Moment bounds for ions of spin 1/2 and 1 joined by a ligand at 105°

The cluster has five orbitals and seven electrons, with model parameters in eV:
- ion A: orbital d₁ at ε = 2; U = 3
- ligand L: orbitals x and y at ε = −6; U = 3, J = 0.6
- ion B: orbitals d₁ and d₂ at ε = 0; U = 3, J = 0.5
Each atom has Σ εᵢnᵢ + U Σ nᵢ↑nᵢ↓, plus Kanamori's (U − 5J/2)nᵢnⱼ − 2J Sᵢ·Sⱼ + J(c†ᵢ↑c†ᵢ↓cⱼ↓cⱼ↑ + h.c.) for each pair of its orbitals. The hopping −t Σσ (c†ᵢσ cⱼσ + h.c.) has t = 0.63 for A(d₁)–L(x); t = −0.63 for B(d₁)–L(x); t = 0.49 for A(d₁)–L(y) and B(d₁)–L(y); t = −0.1 for A(d₁)–B(d₁).

E(S) is this finite model's lowest energy with total spin S, measured from −8.5 eV, the rounded minimum without hopping. Do high-degree operators on single atoms or bilinears between atoms give the better lower bound?

Bounds are rounded outwards (lower ones down, upper ones up). Gaps and percentages come from the printed numbers, and those marked ≤ are rounded up.

Writing n(s) for n electrons with spin s, the interacting atoms have these lowest energies at and near their fillings:
- A: 0(0) at 0; 1(1/2) at 2; 2(0) at 7
- L: 2(0) at −9.6; 2(1) at −10.8; 3(1/2) at −12; 4(0) at −12
- B: 1(1/2) at 0; 2(0) at 2.5; 2(1) at 1.5; 3(1/2) at 6.5

Without hopping, a lowest state has 1(1/2) on A, 4(0) on L and 2(1) on B, at 2 − 12 + 1.5. With it, numerical eigenvectors give E(1/2) ≤ −0.25175 and E(3/2) ≤ −0.24888. For certified lower bounds we minimize ⟨H⟩ over symmetric moments that make ⟨X†Y⟩ positive semidefinite for X and Y in one list for the whole cluster, in a state annihilated by Σnᵢ − 7, by the total Sᶻ − S and S⁺, and by operators that lead to an impossible sector. The list always has 1, c, c† and the bilinears within each atom.

One route adds the bilinears between atoms, which gives the D, Q and G conditions. The other makes each interacting atom's density matrix positive, and adds the spin-½ parts of its cubic operators c†cc and quintic ones c†c†ccc, with adjoints, in which just one orbital, a hopping one, appears an odd number of times. For example, with L's orbitals numbered in order, the commutator of c₁↑ with that atom's energy is −6c₁↑ + 3n₁↓c₁↑ + 1.2n₂↑c₁↑ + 1.8n₂↓c₁↑ − 0.6S⁻₂c₁↓ + 0.6c†₁↓c₂↓c₂↑. Spin dressing adds Sᶻc↑ + S⁻c↓, with an ion's spin and another atom's hopping electron.

constraints | moments for each S | seconds | E(1/2) ≥ | E(3/2) ≥ | gap/|E(1/2)|
atomic density matrices | 127, 127 | 0.3 | −0.355 | −0.24946 | 41%
those + cubic | 277, 277 | 0.5 | −0.2581 | −0.24891 | 2.5%
those + cubic + quintic | 549, 549 | 2.0 | −0.2576 | −0.24889 | 2.3%
DQG | 273, 273 | 0.4 | −0.25176 | −0.24889 | ≤0.01%
DQG + atomic density matrices | 285, 285 | 0.6 | −0.25176 | −0.24889 | ≤0.01%
both routes | 645, 645 | 4.6 | −0.25176 | −0.24889 | ≤0.01%
both + spin dressing | 847, 847 | 6.5 | −0.25176 | −0.24889 | ≤0.01%

For the doublet, which hopping takes down to −0.252 eV, DQG ends within 0.01 meV, while the atomic route leaves 5.85 meV. The trial states put the quartet 2.87 meV above the doublet, and the table proves at least 2.86 meV. These are some uncertified optimal moments for S = 1/2, each rounded on its own, where a hop is Σσ (c†c + h.c.).

mean of | first row | with cubic | DQG | last row | trial state, symmetrized
electrons in A(d₁) | 1.000 | 1.011 | 1.023 | 1.023 | 1.023
electrons in L(x) | 1.992 | 1.971 | 1.973 | 1.973 | 1.973
electrons in L(y) | 1.966 | 1.980 | 1.981 | 1.981 | 1.981
electrons in B(d₁) | 1.000 | 1.015 | 1.023 | 1.023 | 1.023
electrons in B(d₂) | 1.042 | 1.022 | 1.000 | 1.000 | 1.000
spin squared on A | 0.750 | 0.740 | 0.732 | 0.732 | 0.732
spin squared on B | 1.940 | 1.949 | 1.970 | 1.970 | 1.970
hop A(d₁)–L(x) | 0.063 | 0.228 | 0.221 | 0.221 | 0.221
hop A(d₁)–L(y) | 0.345 | 0.208 | 0.199 | 0.199 | 0.199
hop A(d₁)–B(d₁) | −1.510 | −0.170 | −0.125 | −0.125 | −0.125
hop L(x)–B(d₁) | −0.062 | −0.226 | −0.221 | −0.221 | −0.221
spin product of A and B | −0.961 | −0.959 | −0.965 | −0.965 | −0.965

Scaling every hopping changes the comparison as follows, leaving out S = 3/2 (within 1 meV throughout).

S | factor | E(S) ≤ | with cubic | gap | DQG | gap
1/2 | 0.25 | −0.016379 | −0.01653 | 0.92% | −0.016380 | ≤0.01%
1/2 | 0.5 | −0.064822 | −0.06576 | 1.4% | −0.064824 | ≤0.01%
1/2 | 2 | −0.92698 | −0.9876 | 6.5% | −0.92699 | ≤0.01%
1/2 | 4 | −3.51787 | −3.634 | 3.3% | −3.51799 | ≤0.01%